A lower bound worked in full for SBr₂ with S–Br at 3.2 Å, (4e, 4o)

The model geometry is C2v, with these bond lengths in Å: each S–Br 2.20. Angle: Br1–S–Br2 105°. From there S–Br1 and S–Br2 are set to 3.2 Å, the pieces moving rigidly. H is the Coulomb Hamiltonian of 4 electrons in the 4 natural orbitals of a ¹A₁ CASSCF/cc-pVDZ solution, with 41 inner orbitals (17 a₁, 5 a₂, 6 b₁, 13 b₂) kept full.

Orbitals (C2v labels; main atomic weights; outer means beyond the valence shells):
1 (b₁): S 3pπ
2 (b₂): σ(S–Br); S 3p 50%, Br 4p 50%
3 (b₂): σ*(S–Br); Br 4p 50%, S 3p 49%
4 (a₁): outer S d

With E_pq = Σ_σ a†_pσ a_qσ, and leaving out the constant energy of the nuclei and inner orbitals, H = Σ h_pq E_pq + ½ Σ (pq|rs)(E_pq E_rs − δ_qr E_ps). The integrals below, rounded to whole millihartrees (mEh), define this finite model, whose lower bounds say nothing about the continuum. Those not related to them by permutation symmetry are zero.
h₁₁ = −1523, h₂₂ = −1282, h₃₃ = −1202, h₄₄ = −771, h₂₃ = 295
(11|11) = 484, (22|22) = 281, (33|33) = 296, (44|44) = 520, (11|22) = 297, (11|33) = 310, (11|44) = 489, (22|33) = 285, (22|44) = 304, (33|44) = 320
(12|12) = 13, (13|13) = 15, (14|14) = 105, (23|23) = 105, (24|24) = 18, (34|34) = 18
(11|23) = −132, (12|13) = −14, (22|23) = −49, (23|33) = −57, (23|44) = −140, (24|34) = −16

Enclose its lowest singlet energy E by a trial state and a certificate short enough to check.

Energy bounds are rounded outwards (lower ones down, upper ones up), and floors on eigenvalues and the certificate's constant are rounded down. Gaps come from the printed energies.

The determinant Φ with occupations |2200⟩ has E₀ = 2h₁₁ + 2h₂₂ + (11|11) + (22|22) + 4(11|22) − 2(12|12) = −3683. These orthogonal functions have its spin:
E₃₂²Φ/2, with coupling to Φ (23|23) = 105, lies −2h₂₂ + 2h₃₃ − (22|22) + (33|33) − 4(11|22) + 4(11|33) + 2(12|12) − 2(13|13) = 223 above it
E₄₁²Φ/2, with coupling to Φ (14|14) = 105, lies −2h₁₁ + 2h₄₄ − (11|11) + (44|44) − 4(11|22) + 4(22|44) + 2(12|12) − 2(24|24) = 1558 above it
E₃₁²E₄₂²Φ/4, with coupling to Φ 0
On Φ and these, H − E₀ has the lower triangle [0; 105, 223; 105, 0, 1558; 0, 105, 105, 1797]. The coefficients 1, −0.4, −0.07, 0.03 give E ≤ −3683 − 56.7295/1.1658 ≤ −3731.66. Full CI, which is numerically exact, gives E ≤ −3732.007, so the correlation energy E₀ − E is 49.007 mEh.

On 4 electrons, H is a sum over pairs of K = (h + h′)/3 + v, where h and h′ act on the pair's two electrons and v is their repulsion. A singlet has on average 3 singlet and 3 triplet pairs. Each costs at least K's lowest eigenvalue for its spin (the D condition). The normalized pair 11 has 2×(−1523)/3 + 484 = −531.3, and 12 has (−1523 − 1282)/3 + 297 ± 13. Here are K's blocks, as rounded lower triangles, each with a floor on its eigenvalues that was proved by exact elimination.
Singlet 11, 22, 23, 33, 44: [−531.3; 13.0, −573.7; −19.8, 69.8, −438.0; 15.0, 105.0, 58.5, −505.3; 105.0, 18.0, −22.6, 18.0, 6.0] ≥ −652.9
Singlet 12, 13: [−625.0; −47.7, −583.3] ≥ −656.3
Singlet 14: at least −170.7
Singlet 24, 34: [−362.3; −57.7, −319.7] ≥ −402.6
Triplet 12, 13: [−651.0; −19.7, −613.3] ≥ −659.5
Triplet 14: at least −380.7
Triplet 23: −648.0
Triplet 24, 34: [−398.3; −25.7, −355.7] ≥ −410.4
So E ≥ −3×656.3 − 3×659.5 = −3947.4, a gap of 440% of the correlation energy.

Holes give the Q condition. The full shell has the Fock elements F₁₁ = −1523 + 484 + 2×297 − 13 + 2×310 − 15 + 2×489 − 105 = 1020, F₂₂ = −1282 + 281 + 2×297 − 13 + 2×285 − 105 + 2×304 − 18 = 635, F₃₃ = −1202 + 296 + 2×310 − 15 + 2×285 − 105 + 2×320 − 18 = 786, F₄₄ = −771 + 520 + 2×489 − 105 + 2×304 − 18 + 2×320 − 18 = 1834 and F₂₃ = −325, and the energy tr(h + F) = −503. Its 4 holes have −F for h and the same repulsion, and form 3 singlet and 3 triplet pairs.
Singlet 11, 22, 23, 33, 44: [−196.0; 13.0, −142.3; −19.8, 83.9, −83.7; 15.0, 105.0, 72.6, −228.0; 105.0, 18.0, −22.6, 18.0, −702.7] ≥ −725.1
Singlet 12, 13: [−241.7; −37.7, −277.0] ≥ −301.0
Singlet 14: at least −357.4
Singlet 24, 34: [−501.0; −47.7, −535.3] ≥ −568.9
Triplet 12, 13: [−267.7; −9.7, −307.0] ≥ −309.3
Triplet 14: at least −567.4
Triplet 23: at least −293.7
Triplet 24, 34: [−537.0; −15.7, −571.3] ≥ −577.5
So E ≥ −503 − 3×725.1 − 3×577.5 = −4410.8, a gap of 1385%.

Subtracting squares first does better. Let γ_pq = ⟨E_pq⟩ and Γ_pq,rs = Σ_στ ⟨a†_pσ a†_qτ a_sτ a_rσ⟩ = Γ_qp,sr = Γ_rs,pq in a real state, so that ⟨H⟩ = Σ h_pq γ_pq + ½ Σ (pr|qs) Γ_pq,rs. ‖B‖² is ⟨B†B⟩ summed over any spin components, P†_pq = a†_p↑a†_q↓ + a†_q↑a†_p↓ (one term if p = q), and σ_pq = a†_p σ a_q with Pauli's matrices.
s₁ = ‖P†₂₂ + 0.5P†₂₃ + 0.39P†₃₃‖² = 1.6521 − 1.25γ₂₂ − 0.4021γ₃₃ − 1.39γ₂₃ + 0.5Γ₂₂,₂₂ + 0.25Γ₂₃,₂₃ + 0.25Γ₂₃,₃₂ + 0.07605Γ₃₃,₃₃ + Γ₂₂,₂₃ + 0.39Γ₂₂,₃₃ + 0.39Γ₂₃,₃₃
s₂ = ‖P†₂₃ − 0.47P†₁₁‖² = 2.2209 − 0.2209γ₁₁ − γ₂₂ − γ₃₃ + 0.11045Γ₁₁,₁₁ + Γ₂₃,₂₃ + Γ₂₃,₃₂ − 0.94Γ₁₁,₂₃
s₃ = ‖σ₂₃ + 0.67σ₁₁ − 0.4σ₃₂‖² = 1.3467γ₁₁ + 0.48γ₂₂ + 3γ₃₃ − 1.3467Γ₁₁,₁₁ − 2.32Γ₂₃,₂₃ − 1.16Γ₂₃,₃₂ − 0.804Γ₁₂,₁₃ − 1.608Γ₁₂,₃₁ + 2.4Γ₂₂,₃₃
s₄ = ‖P†₁₁ + 0.11P†₃₃ + 0.1P†₂₂ + 0.07P†₄₄‖² = 1.027 − γ₁₁ − 0.01γ₂₂ − 0.0121γ₃₃ − 0.0049γ₄₄ + 0.5Γ₁₁,₁₁ + 0.005Γ₂₂,₂₂ + 0.00605Γ₃₃,₃₃ + 0.00245Γ₄₄,₄₄ + 0.1Γ₁₁,₂₂ + 0.11Γ₁₁,₃₃ + 0.07Γ₁₁,₄₄ + 0.011Γ₂₂,₃₃ + 0.007Γ₂₂,₄₄ + 0.0077Γ₃₃,₄₄
s₅ = ‖σ₂₂ − 0.02σ₄₄‖² = 3γ₂₂ + 0.0012γ₄₄ − 3Γ₂₂,₂₂ + 0.04Γ₂₄,₂₄ + 0.08Γ₂₄,₄₂ − 0.0012Γ₄₄,₄₄
s₆ = ‖σ₄₄ + 0.02σ₂₂‖² = 0.0012γ₂₂ + 3γ₄₄ − 0.0012Γ₂₂,₂₂ − 0.04Γ₂₄,₂₄ − 0.08Γ₂₄,₄₂ − 3Γ₄₄,₄₄

In ⟨H⟩ − 115s₁ − 31.8s₂ − 17.5s₃ − 111s₄ − 9.4s₅ − 213.2s₆, these coefficients change:
constant: −1.6521×115 − 2.2209×31.8 − 1.027×111 ≥ −374.62
γ₁₁: −1523 + 0.2209×31.8 − 1.3467×17.5 + 111 ≈ −1428.54
γ₂₂: −1282 + 1.25×115 + 31.8 − 0.48×17.5 + 0.01×111 − 3×9.4 − 0.0012×213.2 ≈ −1142.2
γ₃₃: −1202 + 0.4021×115 + 31.8 − 3×17.5 + 0.0121×111 ≈ −1175.12
γ₄₄: −771 + 0.0049×111 − 0.0012×9.4 − 3×213.2 ≈ −1410.07
γ₂₃: 590 + 1.39×115 = 749.85
Γ₁₁,₁₁: 242 − 0.11045×31.8 + 1.3467×17.5 − 0.5×111 ≈ 206.55
Γ₂₂,₂₂: 140.5 − 0.5×115 − 0.005×111 + 3×9.4 + 0.0012×213.2 ≈ 110.9
Γ₂₃,₂₃: 285 − 0.25×115 − 31.8 + 2.32×17.5 = 265.05
Γ₂₃,₃₂: 105 − 0.25×115 − 31.8 + 1.16×17.5 = 64.75
Γ₂₄,₂₄: 304 − 0.04×9.4 + 0.04×213.2 ≈ 312.15
Γ₂₄,₄₂: 18 − 0.08×9.4 + 0.08×213.2 ≈ 34.3
Γ₃₃,₃₃: 148 − 0.07605×115 − 0.00605×111 ≈ 138.58
Γ₄₄,₄₄: 260 − 0.00245×111 + 0.0012×9.4 + 3×213.2 ≈ 899.34
Γ₁₁,₂₂: 13 − 0.1×111 = 1.9
Γ₁₁,₂₃: −28 + 0.94×31.8 ≈ 1.89
Γ₁₁,₃₃: 15 − 0.11×111 = 2.79
Γ₁₁,₄₄: 105 − 0.07×111 = 97.23
Γ₁₂,₁₃: −264 + 0.804×17.5 = −249.93
Γ₁₂,₃₁: −28 + 1.608×17.5 = 0.14
Γ₂₂,₂₃: −98 − 115 = −213
Γ₂₂,₃₃: 105 − 0.39×115 − 2.4×17.5 − 0.011×111 ≈ 16.93
Γ₂₂,₄₄: 18 − 0.007×111 ≈ 17.22
Γ₂₃,₃₃: −114 − 0.39×115 = −158.85
Γ₃₃,₄₄: 18 − 0.0077×111 ≈ 17.15
Sharing each, unrounded, among its equal moments gives new integrals, and a new K.
Singlet 11, 22, 23, 33, 44: [−539.25; 1.90, −539.66; 1.34, 26.13, −442.64; 2.79, 16.93, 64.42, −506.24; 97.23, 17.22, −22.63, 17.15, 858.63] ≥ −546.97
Singlet 12, 13: [−546.91; 0.08, −542.89] ≥ −546.92
Singlet 14: at least −352.21
Singlet 24, 34: [−504.30; −31.03, −523.73] ≥ −546.54
Triplet 12, 13: [−572.91; −0.06, −572.89] ≥ −572.97
Triplet 14: at least −562.21
Triplet 23: at least −572.14
Triplet 24, 34: [−572.91; 0.98, −559.73] ≥ −572.99
So E ≥ −374.62 − 3×546.97 − 3×572.99 = −3734.50, a gap of 5.1%, and with the short trial state −3734.50 ≤ E ≤ −3731.66.

What each square buys, with the weights optimized afresh each time:
square | E ≥ with those up to it | E ≥ with all but it
s₁ | −3868.1 | −3862.2
s₂ | −3800.4 | −3762.1
s₃ | −3789.3 | −3771.1
s₄ | −3781.5 | −3788.1
s₅ | −3744.3 | −3777.5
s₆ | −3734.3 | −3744.3

A semidefinite program over all squares of aa, a†a† and a†a (DQG) certifies −3732.101 (a gap of 0.19%, in 0.05 s). Adding T1 and T2′, the sums of two squares of cubic operators whose three-electron terms cancel, gives −3732.008 (within 0.002 mEh).